Bounds on the spin states of a linear σ bridge between a t₂g² ion with an empty e_g orbital and an e_g² ion

The cluster has seven orbitals and six electrons, with model parameters in eV:
- ion A: orbitals xz, yz, xy and z² at ε = −2.4, with z² raised by 1; U = 4, J = 0.6
- ligand L: orbital z at ε = 0; no interaction
- ion B: orbitals z² and x²−y² at ε = −3.8; U = 4, J = 0.6
Each atom has Σ εᵢnᵢ + U Σ nᵢ↑nᵢ↓, plus Kanamori's (U − 5J/2)nᵢnⱼ − 2J Sᵢ·Sⱼ + J(c†ᵢ↑c†ᵢ↓cⱼ↓cⱼ↑ + h.c.) for each pair of its orbitals. The hopping −t Σσ (c†ᵢσ cⱼσ + h.c.) has t = 0.6 for A(z²)–L(z) and B(z²)–L(z).

E(S) is this finite model's lowest energy with total spin S, measured from −8 eV, the rounded minimum without hopping. Which spin is lowest, and how much of the Hilbert space does a proof need?

Bounds are rounded outwards (lower ones down, upper ones up, after a tiny safety margin that can shift even round values). Differences and percentages come from the printed numbers, and those marked ≤ are rounded up.

Write n(s) for an atom with n electrons and spin s. The atomic multiplets used below are
- A: 2(1) at −2.6; 2(0) at −1.4; 3(3/2) at 0.4; 3(1/2) at 2.2; 4(1) at 8.766
- L: 0 for any filling
- B: 1(1/2) at −3.8; 2(1) at −5.4; 2(0) at −4.2; 3(1/2) at −2.4

Sort the states of spin S into classes by the multiplet on each atom. If a state's parts have lengths xₖ, then ⟨H⟩ ≥ Σ fₖxₖ² − 2Σ τₖₗxₖxₗ, where fₖ is class k's atomic energy and τₖₗ, for l < k, is the norm of the hopping between two classes. So this comparison matrix's lowest eigenvalue bounds E(S) from below. H also conserves the parity of the electron count in each of {A(z²), L(z), B(z²)}, A(xz), A(yz), A(xy) and B(x²−y²), so each parity sector can have its own matrix, and E(S) is at least the least of their bounds. Numerically a lowest state lies in (odd, odd, even, odd, odd) for S = 0 and (odd, odd, odd, even, odd) for S = 1 and 2. There the matrix has 18 classes for S = 0, 25 classes for S = 1 and 12 classes for S = 2, of which the table lists the main ones.

class | A L B | f | τ to earlier rows, S = 0 | τ to earlier rows, S = 1 | τ to earlier rows, S = 2 | x² at the bound, S = 2 | true weight
1 | 2(1) 2(0) 2(1) | 0 | – | – | – | 0.908 | 0.912
2 | 2(0) 2(0) 2(1) | 1.2 | no such state | – | no such state | – | –
3 | 2(1) 2(0) 2(0) | 1.2 | no such state | – | no such state | – | –
4 | 2(1) 1(1/2) 3(1/2) | 3 | 0.600 to 1 | 0.600 to 1, 0.600 to 3 | 0.600 to 1 | 0.032 | 0.032
5 | 3(3/2) 1(1/2) 2(1) | 3 | 0.693 to 1 | 0.693 to 1 | 0.693 to 1 | 0.048 | 0.045
6 | 2(0) 1(1/2) 3(1/2) | 4.2 | – | 0.600 to 2 | no such state | – | –
7 | 3(3/2) 1(1/2) 2(0) | 4.2 | no such state | 0.693 to 3 | – | 0.00005 | 0.00003
8 | 3(3/2) 2(0) 1(1/2) | 4.6 | no such state | 0.735 to 5, 0.424 to 7 | 0.735 to 5, 0.424 to 7 | 0.001 | 0.0006
9 | 3(1/2) 1(1/2) 2(1) | 4.8 | 0.490 to 1 | 0.490 to 1, 0.849 to 2 | 0.490 to 1 | 0.009 | 0.009
10 | 3(1/2) 1(1/2) 2(0) | 6 | – | 0.490 to 3 | no such state | – | –
11 | 3(3/2) 0(0) 3(1/2) | 6 | no such state | 0.600 to 4, 0.735 to 5, 0.424 to 7 | 0.600 to 4, 0.735 to 5, 0.424 to 7 | 0.002 | 0.001
12 | 3(1/2) 2(0) 1(1/2) | 6.4 | 0.735 to 9, 0.424 to 10 | 0.735 to 9, 0.424 to 10 | no such state | – | –
13 | 3(1/2) 0(0) 3(1/2) | 7.8 | 0.600 to 4, 0.600 to 6, 0.735 to 9, 0.424 to 10 | 0.600 to 4, 0.600 to 6, 0.735 to 9, 0.424 to 10 | no such state | – | –
14 | 4(1) 0(0) 2(1) | 11.366 | 0.668 to 5, 0.472 to 9 | 0.668 to 5, 0.472 to 9 | 0.668 to 5, 0.472 to 9 | 0.0003 | 0.0003
the rest | … | … | … | … | … | 0.00004 | 0.00003

With their entries unrounded, the whole matrices' lowest eigenvalues are at least −0.3092, −0.3420 and −0.3206. Next, keep all states below a cut in f. Alone they give an upper bound. Keeping their coupling to the rest, whose own block is replaced by floors from its comparison matrix, gives a lower bound. For S = 2 the cuts keep 3, 8, 64, 91 and 128 of 140 states. The last row is a verified diagonalization, and the others took 2.3 s in all.

method | E(0) | E(1) | E(2)
classes by charge alone | ≥ −0.5632 | ≥ −0.5845 | ≥ −0.4696
classes by multiplet | ≥ −0.3092 | ≥ −0.3520 | ≥ −0.3208
classes by multiplet and parity | ≥ −0.3092 | ≥ −0.3420 | ≥ −0.3206
cut at 1 eV | [−0.310, 0.001] | [−0.342, 0.001] | [−0.321, 0.001]
cut at 3 eV | [−0.310, 0.001] | [−0.342, 0.001] | [−0.321, 0.001]
cut at 6 eV | [−0.3092, −0.3014] | [−0.3153, −0.3022] | [−0.3147, −0.3038]
cut at 10 eV | [−0.3092, −0.3062] | [−0.3115, −0.3080] | [−0.3147, −0.3116]
cut at 16 eV | [−0.3092, −0.3091] | [−0.3110, −0.3109] | [−0.3147, −0.3146]
all states | [−0.30911, −0.30910] | [−0.31095, −0.31094] | [−0.31461, −0.31460]

For S = 2 the multiplet bound in the sector shown misses the last row's upper end by 0.006 eV, or 1.9% of |E(2)|, which measures the gain from hopping. Making the true state's couplings between classes all negative changes nothing, so the slack comes from its parts not attaining the norms and floors. The ground state is a quintet, as the same diagonalization puts the spins not shown at or above 1.930 eV, and the triplet is 3.65 to 3.67 meV higher. Given its upper bound, the rows down to the cut at 10 eV already exclude the other spins shown. Comparing the bounds by multiplet and parity with each other would wrongly favour S = 1. Successive intervals from S = 0 are in the ratio 1 : 1.99, where a Heisenberg coupling gives 1 : 2 and pure double exchange gives equal ones.

With every hopping scaled, the bound by multiplet and parity and a numerical eigenvector give these brackets.

factor | E(0) | E(1) | E(2) | width/|E(2)|
0.25 | [−0.02054, −0.02053] | [−0.02069, −0.02053] | [−0.02059, −0.02055] | ≤0.20%
0.5 | [−0.08104, −0.08103] | [−0.0834, −0.0811] | [−0.08189, −0.08144] | 0.55%
1.5 | [−0.65275, −0.65227] | [−0.786, −0.659] | [−0.698, −0.674] | 3.6%
2 | [−1.0832, −1.0809] | [−1.398, −1.099] | [−1.190, −1.133] | 5.0%